Bounds from concavity in the extended Hubbard model of poly(2,6-pyridinylene amine)

An infinite chain of C5H4N2 units is modelled by one π orbital on each of the sites A, C, D, E, F (carbon); B (imine nitrogen); G (NH). Each cell's bonds, with the far end's cell offset in brackets, are of four types:
  α: A–B, B–C, with t = 2.4
  β: A–F, C–D, with t = 2.4
  γ: D–E, E–F, with t = 2.4
  δ: C–G, G–A(1), with t = 2.1
Coordination numbers are 3 for A and C, and 2 for B, D, E, F and G.

  H = Σ_bonds [−t T_ij + V q_i q_j] + Σ_sites [(U/2) q_i² + ε q_i],

with T_ij = Σ_σ (c†_iσ c_jσ + h.c.) and q_i = n_i − Z_i. Here V = 2 and U = 6; ε = 0, Z = 1 on A, C, D, E and F; ε = −1.2, Z = 1 on B; ε = −1, Z = 2 on G. Energies are in eV. There is n = 1 electron per site (the neutral chain has 8 per cell, so it is doped), and e is the ground-state energy per site. What do energy bounds at other values of V prove about w = ⟨∂H/∂V⟩ per site, in any ground state at V = 2?

Bounds on e and w are rounded outwards (lower ones down, upper ones up). Gaps come from the printed numbers.

Here w = (2/7)⟨q_i q_j on α bonds⟩ + (2/7)⟨q_i q_j on β bonds⟩ + (2/7)⟨q_i q_j on γ bonds⟩ + (2/7)⟨q_i q_j on δ bonds⟩, averaged over equivalent terms. The ground state at V = 2 is a trial state at any other V, so e(V) ≤ e(2) + (V − 2)w. A lower bound at a larger V therefore limits w from below, and one at a smaller V from above.

Lower bounds come from Anderson's argument. In a symmetry-averaged state equivalent terms have equal means, so one cell of H − μ Σ q_i has the same mean as any cluster operator h with the same total coefficient for each type of term. That mean is at least the lowest level of h over all particle numbers, or the sum of these if several clusters share h. The equivalent sites are A ~ C and D ~ F. The coefficients are optimized on the sites B0 C0 D0 G0 (I) and A0 D0 E0 F0 (II), and then on G0 A1 B1 C1 D1 E1 F1 G1, in 5 s a point. Sites are named by position, so B1 is site B of cell 1. Upper bounds are from matrix-product states of bond dimension up to 56. The gap between the two is given relative to the energy that the upper bound gains over uncorrelated sites, filled at random so as to minimize just the on-site terms.

At V = 2, with sites numbered from 1 as listed, the coefficients on four sites, at μ = −2.33, round to
  h on I = −4.8 T_12 − 3.69 T_23 − 4.2 T_24 + 5.89 q_2² + 3 q_1² + 1.73 q_3² + 3 q_4² + 4 q_1 q_2 + 3.53 q_2 q_3 + 4 q_2 q_4 + 1.13 q_1 + 1.33 q_4 + 4.17 q_2 + 1.06 q_3.
  h on II = −1.11 T_14 − 2.04 T_23 − 2.76 T_34 + 0.11 q_1² + 1.09 q_2² + 3.18 q_4² + 3 q_3² + 0.47 q_1 q_4 + 1.35 q_2 q_3 + 2.65 q_3 q_4 + 0.49 q_1 + 1.02 q_2 + 2.58 q_4 + 2.33 q_3.
With 0, 1, 2, … electrons the lowest levels are about 29.13, 7.78, −6.35, −10.31, −11.704, −11.704, −9.91, 3.31, 24.51 on I; 5.43, −2.05, −6.10, −6.417, −6.419, −4.92, −2.30, 6.08, 18.27 on II. The proved minima give e ≥ [−11.7045 − 6.4186 + 2.33]/7 ≥ −2.257. A separate certificate, not shown, has less rounded coefficients, and its own minima over all particle numbers give −2.256.

At V = 4, the coefficients on four sites, at μ = −1.38, round to
  h on I = −4.8 T_12 − 4.21 T_23 − 4.2 T_24 + 5.11 q_2² + 3 q_1² + 1.88 q_3² + 3 q_4² + 8 q_1 q_2 + 5.12 q_2 q_3 + 8 q_2 q_4 + 0.18 q_1 + 0.38 q_4 + 1.53 q_2 − 0.15 q_3.
  h on II = −0.59 T_14 − 1.85 T_23 − 2.95 T_34 + 0.89 q_1² + 1.4 q_2² + 2.72 q_4² + 3 q_3² + 2.88 q_1 q_4 + 3.84 q_2 q_3 + 4.16 q_3 q_4 + 1.23 q_1 + 0.72 q_2 + 2.19 q_4 + 1.38 q_3.
The levels are about 48.79, 13.57, −12.12, −13.970, −13.51, −13.972, −13.974, 1.04, 24.67 on I; 13.37, 1.33, −5.95, −7.189, −7.193, −5.05, −1.55, 9.07, 24.41 on II. The proved minima give e ≥ [−13.9742 − 7.1931 + 1.38]/7 ≥ −2.827.

The table's other lower bounds, including all those on 8 sites, come from separate certificates that are not shown. Unless stated otherwise, what follows uses the better lower bound in each row.
V | lower bound, 4 sites | lower bound, 8 sites | upper bound | uncorrelated sites | gap
0 | −1.957 | −1.672 | – | – | –
0.5 | −2.023 | −1.726 | – | – | –
1 | −2.094 | −1.785 | −1.713 | 0.451 | 3.3%
1.5 | −2.171 | −1.852 | – | – | –
2 | −2.256 | −1.929 | −1.850 | 0.474 | 3.4%
3 | −2.455 | −2.136 | – | – | –
4 | −2.827 | −2.570 | −2.526 | 0.520 | 1.4%
6 | −4.376 | −4.264 | – | – | –
8 | −6.383 | −6.322 | – | – | –

The chords from V = 2 are:
  to 0: w ≤ (−1.850 + 1.672)/2 ≤ −0.089
  to 0.5: w ≤ (−1.850 + 1.726)/1.5 ≤ −0.082
  to 1: w ≤ (−1.850 + 1.785) ≤ −0.065
  to 1.5: w ≤ (−1.850 + 1.852)/0.5 ≤ 0.004
  to 3: w ≥ (−2.136 + 1.850) ≥ −0.286
  to 4: w ≥ (−2.570 + 1.850)/2 ≥ −0.360
  to 6: w ≥ (−4.264 + 1.850)/4 ≥ −0.604
  to 8: w ≥ (−6.322 + 1.850)/6 ≥ −0.746
So −0.286 ≤ w ≤ −0.089, from V = 3 and 0. The trial state has −0.159 (uncertified). With four sites the range is −0.489 to 0.054. The short chord to 1.5 is not the best, and over so small a step the gap 0.079 amounts to 0.16 in w.

At V = 1 the best chords go to 3 and 0: w ≥ (−2.136 + 1.713)/2 ≥ −0.212 and w ≤ (−1.713 + 1.672) ≤ −0.041, against −0.120 in the trial state.
At V = 4 the best chords go to 6 and 3: w ≥ (−4.264 + 2.526)/2 ≥ −0.869 and w ≤ (−2.526 + 2.136) ≤ −0.390, against −0.654 in the trial state.
Thus w falls by at least 0.178 from V = 1 to 4. Concavity also fills in the table: e(2.5) is at least the average of −1.929 and −2.136, so at least −2.033, and at most −1.850 + 0.5 × (−0.089) ≤ −1.894 eV.